Weighted clusters for the spin-1 bilinear-biquadratic model on a partly bond-decorated hexagonal close-packed lattice, J = (−1, −0.5), b = 2

Spins 1 sit on the infinite hexagonal close-packed lattice with an extra site on each bond of one kind. Its 3D cell has eight sites (A1, A2, B1 to B6), and A1(1,0,0) is A1 shifted by (1,0,0) cells. Each cell's 18 bonds form two symmetry classes:
class 1, J₁ = −1: A1–A1(1,0,0), A1–A1(0,1,0), A1–A1(1,1,0), A2–A2(1,0,0), A2–A2(0,1,0), A2–A2(1,1,0) (original bonds, making sheets)
class 2, J₂ = −0.5: A1–B1, A1–B2, A1–B3, A1–B4, A1–B5(0,0,−1), A1–B6(−1,0,0), A2–B1, A2–B2(1,0,1), A2–B3(0,−1,1), A2–B4(0,−1,0), A2–B5, A2–B6 (making a connected net)
H = Σ J [Sᵢ·Sⱼ + b (Sᵢ·Sⱼ)²] counts each bond once, with b = 2 and ħ = 1. Bound the ground-state energy per site, e.

Bounds are rounded outwards (lower ones down, upper ones up), and a tiny safety margin can shift even round values. Gaps and percentages come from the printed numbers.

Let c₁, c₂ be the means of ⟨S·S⟩ over each class and q₁, q₂ those of ⟨(S·S)²⟩ over each class. Then e = −0.75 c₁ − 0.75 c₂ − 1.5 q₁ − 1.5 q₂. One bond has S·S = −2, −1, 1 at total spin 0, 1, 2, with levels −6, −1, −3 in class 1; −3, −0.5, −1.5 in class 2. Term by term, e ≥ −(3/4) × 6 − (3/2) × 3 = −9.0000.

Any state bounds e from above. These repeat a unit along the given cell vectors, perhaps with commuting or disjoint gates on top, so that interval arithmetic can evaluate them on the infinite lattice.
optimized unit | repeated by | e ≤
eight unentangled spins | (1,0,0) (0,1,0) (0,0,1) | −6 + 10⁻⁶
two 10-site and four 1-site clusters | (1,2,0) (1,1,−1) (1,−1,0) | −6.0341
two 10-site and four 1-site clusters joined by two 3-site gates | (1,2,0) (1,1,−1) (1,−1,0) | −6.0550

For Anderson's cluster bound, spread one cell's total couplings, −6 for c₁, −6 for c₂, −12 for q₁ and −12 for q₂, over the matching terms in a cluster, to make an operator W. Averaged over its symmetry copies, ⟨W⟩ = 8e in the ground state, so e ≥ λ/8 for its lowest eigenvalue λ. The weights can be tuned, and other terms added with weights that cancel over equivalent places, since neither changes that average. These are five of 36 clusters tried with tuned weights, each the best trade-off of bound and simplicity in its size range, except IV, picked as a weaker contrast:
I, a class-1 triangle with two of its 27 neighbours: A1, A1(1,0,0), A1(0,−1,0), B6, B2(1,0,0)
II, a class-2 bond with four of its twelve neighbours: A1, B1, A1(1,0,0), A1(0,−1,0), B4, B6(−1,0,0)
III, a class-2 bond with six of its twelve neighbours: A1, B1, A1(−1,0,0), A1(0,1,0), A1(1,1,0), A1(−1,−1,0), B4, B6(−1,0,0)
IV, a class-1 bond with six of its 20 neighbours: A1, A1(1,0,0), A1(0,−1,0), A1(1,1,0), B1, B6, B2(1,0,0), B5(0,0,−1)
V, a class-2 bond with eight of its twelve neighbours: A1, B1, A1(1,0,0), A1(0,−1,0), A1(1,1,0), A1(−1,−1,0), A1(−1,0,0), A1(0,1,0), B4, B6(−1,0,0)

The table has certified lower bounds on e, with the number of free weights in brackets. The gap is from a row's best bound to the best trial state's energy, relative to 2.0550, that state's depth below the infinite-temperature energy −4.
cluster | sites | bonds by class | equal weights | tuned weights | added pair terms | added four-site terms | gap | seconds
I | 5 | 3+2 | −6.8162 | −6.6696 (2) | none free | none free | 30% | 0.2
II | 6 | 3+3 | −6.7166 | −6.6119 (4) | −6.6119 (6) | −6.6119 (7) | 27% | 0.1
III | 8 | 7+3 | −6.5711 | −6.4328 (8) | −6.4323 (16) | −6.4323 (37) | 18% | 1
IV | 8 | 5+4 | −6.5507 | −6.4940 (4) | −6.4701 (6) | −6.4688 (9) | 20% | 0.7
V | 10 | 12+3 | −6.5204 | −6.3548 (4) | none free | not run | 15% | 22
On V, tuned weights close 36% of the gap from −6.5204 and added pair terms none.

Number the sites of V from 1 to 10. Each row's terms share its weight evenly.
for | terms | equal weight | mean in a ground state of that W | tuned weight
c₁ | 1–3, 1–4, 1–5, 1–6, 1–7, 1–8 | −3 | −0.071 | −9.3
c₁ | 3–4, 5–8, 6–7 | −1.5 | −0.676 | 1.9
c₁ | 3–5, 4–6, 7–8 | −1.5 | −0.676 | 1.4
c₂ | 1–2, 1–9, 1–10 | −6 | −0.525 | −6
q₁ | 1–3, 1–4, 1–5, 1–6, 1–7, 1–8 | −6 | 1.940 | −15.6
q₁ | 3–4, 5–8, 6–7 | −3 | 2.618 | 2.1
q₁ | 3–5, 4–6, 7–8 | −3 | 2.618 | 1.5
q₂ | 1–2, 1–9, 1–10 | −12 | 2.518 | −12
Equal weights let q₁ be 1.940 on 1–3 but 2.618 on the equivalent 3–4. Tuning gives these two terms the weights −2.6 and 0.70, and both means become 2.155 in a mixture of the tuned W's lowest states. For total Sᶻ = 0, 1, 2, 3, 4, W's lowest levels are −50.8383, −50.6246, −50.4597, −49.8897, −49.5193, and no other sector goes below the least of them. With these rounded weights, interval Cholesky factorization proves W ≥ −50.8384, so e ≥ −6.3548.

So −6.3548 ≤ e ≤ −6.0550, which is 0.0550 to 0.3548 below the unentangled state's −6.
uncertified mean | optimum of cluster V | best trial state | difference × coefficient in e
c₁ | −0.1651 | −0.0981 | −0.0503
c₂ | −0.3366 | −0.0415 | −0.2213
q₁ | 2.1555 | 2.0788 | 0.1151
q₂ | 2.3318 | 2.0278 | 0.4560
The last column adds up to 0.2995, which differs from cluster V's gap of 0.2998 owing to rounding.

Retuning cluster III, without added terms, at other values of b gives these bounds, beside its uncertified means:
b | e ≥ | c₁ | c₂ | q₁ | q₂
0.5 | −2.2501 | 1.00 | 1.00 | 1.00 | 1.00
1 | −3.0001 | 0.21 | 0.21 | 1.79 | 1.79
1.5 | −4.7157 | −0.26 | −0.32 | 2.26 | 2.31
2.5 | −8.1505 | −0.24 | −0.34 | 2.24 | 2.34
3 | −9.8685 | −0.24 | −0.35 | 2.24 | 2.34
4 | −13.3050 | −0.23 | −0.36 | 2.23 | 2.35
Used as a trial state at another b, the original ground state has energy e + (−0.75 q₁ − 0.75 q₂)(b − 2), which can't be below that row's bound. Since e ≤ −6.0550, b = 4 gives 0.75 q₁ + 0.75 q₂ ≤ (−13.3050 + 6.0550)/(−2) ≤ 3.625 and b = 1 gives 0.75 q₁ + 0.75 q₂ ≥ (−3.0001 + 6.0550)/1 ≥ 3.054.